Spectral gap of a quantum tree with eight vertices and seven wires

The wires are AB, DE of length 1; AH, CD, DG of length 2; AC, CF of length 3. The Hamiltonian is −d²/dx², with ψ continuous and outgoing slopes that add up to zero at each vertex, so λ₁ = 0. Bound the gap λ₂. Does an extra wire raise it or lower it?

Bounds are rounded outwards (lower ones down, upper ones up). Percentages and ratios come from the printed bounds.

Cutting any wire disconnects the graph, so rearrangement compares it only with an interval of the same length 14 (Nicaise): λ₂ ≥ π²/196 ≥ 0.0503.

From above, take ψ linear on each wire, with A = 5, B = 5, C = −1, D = −4, E = −4, F = −2, G = −5, H = 6.

wire | ℓ | ∫ψ′² | ∫ψ | ∫ψ²
AB | 1 | 0 | 5 | 25
AC | 3 | 12 | 6 | 21
AH | 2 | 1/2 | 11 | 182/3
CD | 2 | 9/2 | −5 | 14
CF | 3 | 1/3 | −9/2 | 7
DE | 1 | 0 | −4 | 16
DG | 2 | 1/2 | −9 | 122/3
all | 14 | 107/6 | −1/2 | 553/3

With its mean removed, λ₂ ≤ (107/6)/(553/3 − (−1/2)²/14) = 2996/30965 ≤ 0.09676.

On all such functions, ∫ψ′² − 0.093∫ψ² has the diagonal (1.647, 0.969, 0.9187, 1.845, 0.969, 0.2403, 0.438, 0.438) and the off-diagonals −1.0155 for ℓ = 1, −0.531 for ℓ = 2 and −0.3798 for ℓ = 3. Of its pivots 1.65, 0.343, 0.671, 1.42, 0.245, −0.225, 0.526, 0.015, one is negative, so these functions' gap exceeds 0.093. The rest of a general ψ vanishes at the vertices, adds its energy without a cross term, and costs at least π²/9. By Cauchy–Schwarz, 1/λ₂ ≤ 1/0.093 + 9/π², so λ₂ ≥ 0.08572. Dividing the wires into equal elements, the same two arguments give:

length | nodes | lower | upper | width/upper | time
1 | 15 | 0.09302 | 0.09391 | 0.95% | 2 ms
1/2 | 29 | 0.09314 | 0.09337 | 0.25% | 2 ms
1/4 | 57 | 0.093173 | 0.093229 | 0.060% | 5 ms
1/8 | 113 | 0.093180 | 0.093195 | 0.016% | 10 ms

On a wire of length ℓ, a solution of energy k² is fixed by its end values, which allows an exact count. The number of levels below k² is Σ⌊kℓ/π⌋ plus the number of negative Gaussian pivots of the vertex matrix with diagonal Σ cot kℓ and off-diagonals −1/sin kℓ.

Here every kℓ is below π, so only the pivots count.

k | pivots, A to H | count
0.30525 | 5.37, 1.11, 2.12, 4.60, 0.765, −0.952, 1.48, 0.00010 | 1
0.30526 | 5.37, 1.11, 2.12, 4.60, 0.765, −0.952, 1.48, −5.3×10⁻⁶ | 2

The count alone gives 0.0931775 ≤ λ₂ ≤ 0.0931837, and its lower bound is 1.9 times the first one. The elements' best lower bound is sharper, so in all 0.093180 ≤ λ₂ ≤ 0.0931837.

An extra wire adds both a connection and some length. The same count is repeated for four of the 28 pairs of vertices, starting where the trial ψ differs most.

added | ℓ | trial ψ at its vertices | new λ₂ ≥ | new λ₂ ≤ | change of midpoint
GH | 1 | −5, 6 | 0.17036 | 0.17038 | +83%
GH | 3 | −5, 6 | 0.14380 | 0.14381 | +54%
GH | 8 | −5, 6 | 0.090139 | 0.090140 | −3.3%
BE | 1 | 5, −4 | 0.17684 | 0.17685 | +90%
BE | 3 | 5, −4 | 0.15550 | 0.15551 | +67%
BE | 8 | 5, −4 | 0.10394 | 0.10395 | +12%
CD | 1 | −1, −4 | 0.10447 | 0.10448 | +12%
CD | 3 | −1, −4 | 0.094063 | 0.094064 | +0.95%
CD | 8 | −1, −4 | 0.076834 | 0.076835 | −18%
DG | 1 | −4, −5 | 0.086324 | 0.086325 | −7.4%
DG | 3 | −4, −5 | 0.072221 | 0.072222 | −22%
DG | 8 | −4, −5 | 0.050648 | 0.050649 | −46%

Among these, the largest rise is 90%, for BE of length 1, and the largest fall is 46%, for DG of length 8.